Bounds on He₅H⁹⁺ (line, R = 1.25 bohr) carried over from other molecules

Two electrons move in the continuum around fixed nuclei: He(1), He(2), He(3), H, He(4) and He(5) lie on a line in that order, with spacing R, where R = 1.25. In atomic units Ĥ = h₁ + h₂ + 1/r₁₂, with h = −∇²/2 − 2/r_He(1) − 2/r_He(2) − 2/r_He(3) − 1/r_H − 2/r_He(4) − 2/r_He(5). Energies omit the nuclear repulsion, 2·2/1.25 + 3·4/1.25 + 2·2/2.5 + 2·4/2.5 + 2/3.75 + 2·4/3.75 + 2·4/5 + 4/6.25 ≈ 22.507. The point group is C∞v, of whose rotations about the z axis only multiples of 45° are used to sort the states. How well do certified results for other charges and sizes bound the energy E of its lowest singlet and triplet, with no new integral?

Bounds are rounded outwards (lower ones down, upper ones up), with L/κ and its weighted sum rounded down and the cost of missing charge up. Percentages come from the printed numbers.

Let another molecule have the certified lower bound L, and fit on some of these centres when enlarged κ times. Scaling gives κT − ΣZ/r + 1/r₁₂ ≥ L/κ with its charges Z, where T is the kinetic energy. From a library of solved molecules of comparable charge and size, a linear program picks some, with weights w that use no more repulsion than Ĥ has (Σw ≤ 1), and leave a share t = 1 − Σwκ ≥ 0 of T. If charges totalling z are missing once w is rounded down, they and tT are bounded like a hydrogenic atom, which costs z²/t for singlets and 5z²/(8t) for triplets. Then E is at least Σ wL/κ less that cost. Each row names a molecule, its charges and the centres that it is put on, and κ is the first two centres' distance here over that in the molecule (rounded up if irrational).

singlets of diatomics | L | κ | Z at He(1) | Z at He(2) | Z at He(3) | Z at H | Z at He(4) | Z at He(5) | L/κ | w
C₂¹⁰⁺ (6, 6) on He(1), He(2) | −44.857 | 1.25/1.25 = 1 | 6 | 6 | 0 | 0 | 0 | 0 | −44.857 | 1/6
C₂¹⁰⁺ (6, 6) on He(2), He(3) | −44.857 | 1.25/1.25 = 1 | 0 | 6 | 6 | 0 | 0 | 0 | −44.857 | 1/6
C₂¹⁰⁺ (6, 6) on H, He(4) | −44.857 | 1.25/1.25 = 1 | 0 | 0 | 0 | 6 | 6 | 0 | −44.857 | 1/12
C₂¹⁰⁺ (6, 6) on He(4), He(5) | −44.857 | 1.25/1.25 = 1 | 0 | 0 | 0 | 0 | 6 | 6 | −44.857 | 0.25
F₂¹⁶⁺ (9, 9) on He(1), He(3) | −94.620 | 2.5/1.25 = 2 | 9 | 0 | 9 | 0 | 0 | 0 | −47.310 | 1/9
F₂¹⁶⁺ (9, 9) on H, He(5) | −94.620 | 2.5/1.25 = 2 | 0 | 0 | 0 | 9 | 0 | 9 | −47.310 | 1/18
weighted sum |  | 1 | 2 | 2 | 2 | 1 | 2 | 2 | −37.7897 | 5/6

No charge is missing, so E ≥ −37.7897.

singlets of up to five centres | L | κ | Z at He(1) | Z at He(2) | Z at He(3) | Z at H | Z at He(4) | Z at He(5) | L/κ | w
C₃¹⁶⁺ (6, 6, 6) on He(1), He(2), He(3) | −56.997 | 1.25/1 = 1.25 | 6 | 6 | 6 | 0 | 0 | 0 | −45.598 | 0.068
Be₄¹⁴⁺ (4, 4, 4, 4) on He(1), He(2), H, He(4) | −35.017 | 1.25/0.8 = 1.5625 | 4 | 4 | 0 | 4 | 4 | 0 | −22.411 | 0.101
Be₄¹⁴⁺ (4, 4, 4, 4) on He(2), He(3), He(4), He(5) | −35.017 | 1.25/0.8 = 1.5625 | 0 | 4 | 4 | 0 | 4 | 4 | −22.411 | 0.132
LiHe₂H⁶⁺ (3, 2, 1, 2) on He(5), He(4), H, He(3) | −10.540 | 1.25/2 = 0.625 | 0 | 0 | 2 | 1 | 2 | 3 | −16.864 | 0.466
BeH₄⁶⁺ (4, 1, 1, 1, 1) on He(1), He(2), He(3), H, He(4) | −16.446 | 1.25/1.5 = 5/6 | 4 | 1 | 1 | 1 | 1 | 0 | −19.736 | 0.125
Be₂⁶⁺ (4, 4) on He(1), He(5) | −18.805 | 6.25/2.5 = 2.5 | 4 | 0 | 0 | 0 | 0 | 4 | −7.522 | 0.016
NC¹¹⁺ (7, 6) on He(1), He(2) | −56.939 | 1.25/1 = 1.25 | 7 | 6 | 0 | 0 | 0 | 0 | −45.552 | 0.087
weighted sum |  | 1907/1920 | 1.985 | 1.987 | 1.993 | 0.995 | 1.989 | 1.99 | −22.7315 | 0.995

With z = 0.015 + 0.013 + 0.007 + 0.005 + 0.011 + 0.01 and t = 13/1920, E ≥ −22.7315 − 0.5496 = −23.2811.

singlets of up to six centres | L | κ | Z at He(1) | Z at He(2) | Z at He(3) | Z at H | Z at He(4) | Z at He(5) | L/κ | w
He₆¹⁰⁺ (2, 2, 2, 2, 2, 2) on He(1), He(2), He(3), H, He(4), He(5) | −14.572 | 1.25/1.25 = 1 | 2 | 2 | 2 | 2 | 2 | 2 | −14.572 | 1
weighted sum |  | 1 | 2 | 2 | 2 | 2 | 2 | 2 | −14.5720 | 1

No charge is missing (and a surplus only lowers the bound), so E ≥ −14.5720. From above, the library's best singlet trial function for this shape, that of He₄H₂⁸⁺ (2, 2, 2, 1, 2, 1) on He(1), He(2), He(3), H, He(4), He(5), with κ = 1, has T ≤ 3.868, 1/r₁₂ ≤ 0.848 and Σ1/r ≥ 1.401 at He(1), 2.858 at He(2), 2.697 at He(3), 1.196 at H, 0.690 at He(4) and 0.469 at He(5), so E ≤ 3.868 + (0.848 − 2·1.401 − 2·2.858 − 2·2.697 − 1.196 − 2·0.690 − 2·0.469) ≤ −12.710.

triplets of diatomics | L | κ | Z at He(1) | Z at He(2) | Z at He(3) | Z at H | Z at He(4) | Z at He(5) | L/κ | w
C₂¹⁰⁺ (6, 6) on He(1), He(2) | −44.837 | 1.25/1.25 = 1 | 6 | 6 | 0 | 0 | 0 | 0 | −44.837 | 1/6
C₂¹⁰⁺ (6, 6) on He(2), He(3) | −44.837 | 1.25/1.25 = 1 | 0 | 6 | 6 | 0 | 0 | 0 | −44.837 | 1/6
C₂¹⁰⁺ (6, 6) on H, He(4) | −44.837 | 1.25/1.25 = 1 | 0 | 0 | 0 | 6 | 6 | 0 | −44.837 | 1/12
C₂¹⁰⁺ (6, 6) on He(4), He(5) | −44.837 | 1.25/1.25 = 1 | 0 | 0 | 0 | 0 | 6 | 6 | −44.837 | 0.25
F₂¹⁶⁺ (9, 9) on He(1), He(3) | −94.619 | 2.5/1.25 = 2 | 9 | 0 | 9 | 0 | 0 | 0 | −47.310 | 1/9
F₂¹⁶⁺ (9, 9) on H, He(5) | −94.619 | 2.5/1.25 = 2 | 0 | 0 | 0 | 9 | 0 | 9 | −47.310 | 1/18
weighted sum |  | 1 | 2 | 2 | 2 | 1 | 2 | 2 | −37.7764 | 5/6

No charge is missing, so E ≥ −37.7764.

triplets of up to five centres | L | κ | Z at He(1) | Z at He(2) | Z at He(3) | Z at H | Z at He(4) | Z at He(5) | L/κ | w
C₃¹⁶⁺ (6, 6, 6) on He(1), He(2), He(3) | −56.175 | 1.25/1 = 1.25 | 6 | 6 | 6 | 0 | 0 | 0 | −44.940 | 0.091
C₃¹⁶⁺ (6, 6, 6) on H, He(4), He(5) | −56.175 | 1.25/1 = 1.25 | 0 | 0 | 0 | 6 | 6 | 6 | −44.940 | 0.018
Be₄¹⁴⁺ (4, 4, 4, 4) on He(1), He(2), H, He(4) | −35.015 | 1.25/0.8 = 1.5625 | 4 | 4 | 0 | 4 | 4 | 0 | −22.410 | 0.064
Be₄¹⁴⁺ (4, 4, 4, 4) on He(2), He(3), He(4), He(5) | −35.015 | 1.25/0.8 = 1.5625 | 0 | 4 | 4 | 0 | 4 | 4 | −22.410 | 0.194
LiHeH₂⁵⁺ (3, 2, 1, 1) on He(5), He(4), H, He(3) | −9.036 | 1.25/2.5 = 0.5 | 0 | 0 | 1 | 1 | 2 | 3 | −18.072 | 0.181
LiHe₂H⁶⁺ (3, 2, 1, 2) on He(5), He(4), H, He(3) | −10.073 | 1.25/2 = 0.625 | 0 | 0 | 2 | 1 | 2 | 3 | −16.117 | 0.038
BeH₄⁶⁺ (4, 1, 1, 1, 1) on He(1), He(2), He(3), H, He(4) | −12.842 | 1.25/1.5 = 5/6 | 4 | 1 | 1 | 1 | 1 | 0 | −15.411 | 0.297
BeH₄⁶⁺ (4, 1, 1, 1, 1) on He(5), He(4), H, He(3), He(2) | −12.842 | 1.25/1.5 = 5/6 | 0 | 1 | 1 | 1 | 1 | 4 | −15.411 | 0.112
weighted sum |  | 23867/24000 | 1.99 | 1.987 | 1.988 | 0.992 | 1.987 | 1.989 | −20.8669 | 0.995

With z = 0.01 + 0.013 + 0.012 + 0.008 + 0.013 + 0.011 and t = 133/24000, E ≥ −20.8669 − 0.5063 = −21.3732.

triplets of up to six centres | L | κ | Z at He(1) | Z at He(2) | Z at He(3) | Z at H | Z at He(4) | Z at He(5) | L/κ | w
He₆¹⁰⁺ (2, 2, 2, 2, 2, 2) on He(1), He(2), He(3), H, He(4), He(5) | −14.403 | 1.25/1.25 = 1 | 2 | 2 | 2 | 2 | 2 | 2 | −14.403 | 1
weighted sum |  | 1 | 2 | 2 | 2 | 2 | 2 | 2 | −14.4030 | 1

No charge is missing (and a surplus only lowers the bound), so E ≥ −14.4030. From above, the library's best triplet trial function for this shape, that of He₄H₂⁸⁺ (2, 2, 1, 2, 2, 1) on He(5), He(4), H, He(3), He(2), He(1), with κ = 1, has T ≤ 4.239, 1/r₁₂ ≤ 0.338 and Σ1/r ≥ 1.307 at He(5), 2.231 at He(4), 1.411 at H, 2.085 at He(3), 1.583 at He(2) and 0.718 at He(1), so E ≤ 4.239 + (0.338 − 2·1.307 − 2·2.231 − 1.411 − 2·2.085 − 2·1.583 − 2·0.718) ≤ −12.682.

Solving this system directly shows the losses. In brackets is each bound's distance from the direct upper bound, relative to the ionization energy (the ion's ground energy, from a separate trial function, less this level's upper bound: −6.843 + 12.801 = 5.958 for ¹Σ⁺, −6.843 + 12.756 = 5.913 for ³Σ⁺):

spin | direct enclosure | direct, without electron repulsion | carried lower bounds | carried upper bound
singlet | [−12.8099, −12.8011] | −13.696 (15%) | −37.7897 (419%), −23.2811 (176%), −14.5720 (30%) | −12.710 (1.5%)
triplet | [−12.76130, −12.75635] | −13.098 (5.8%) | −37.7764 (423%), −21.3732 (146%), −14.4030 (28%) | −12.682 (1.3%)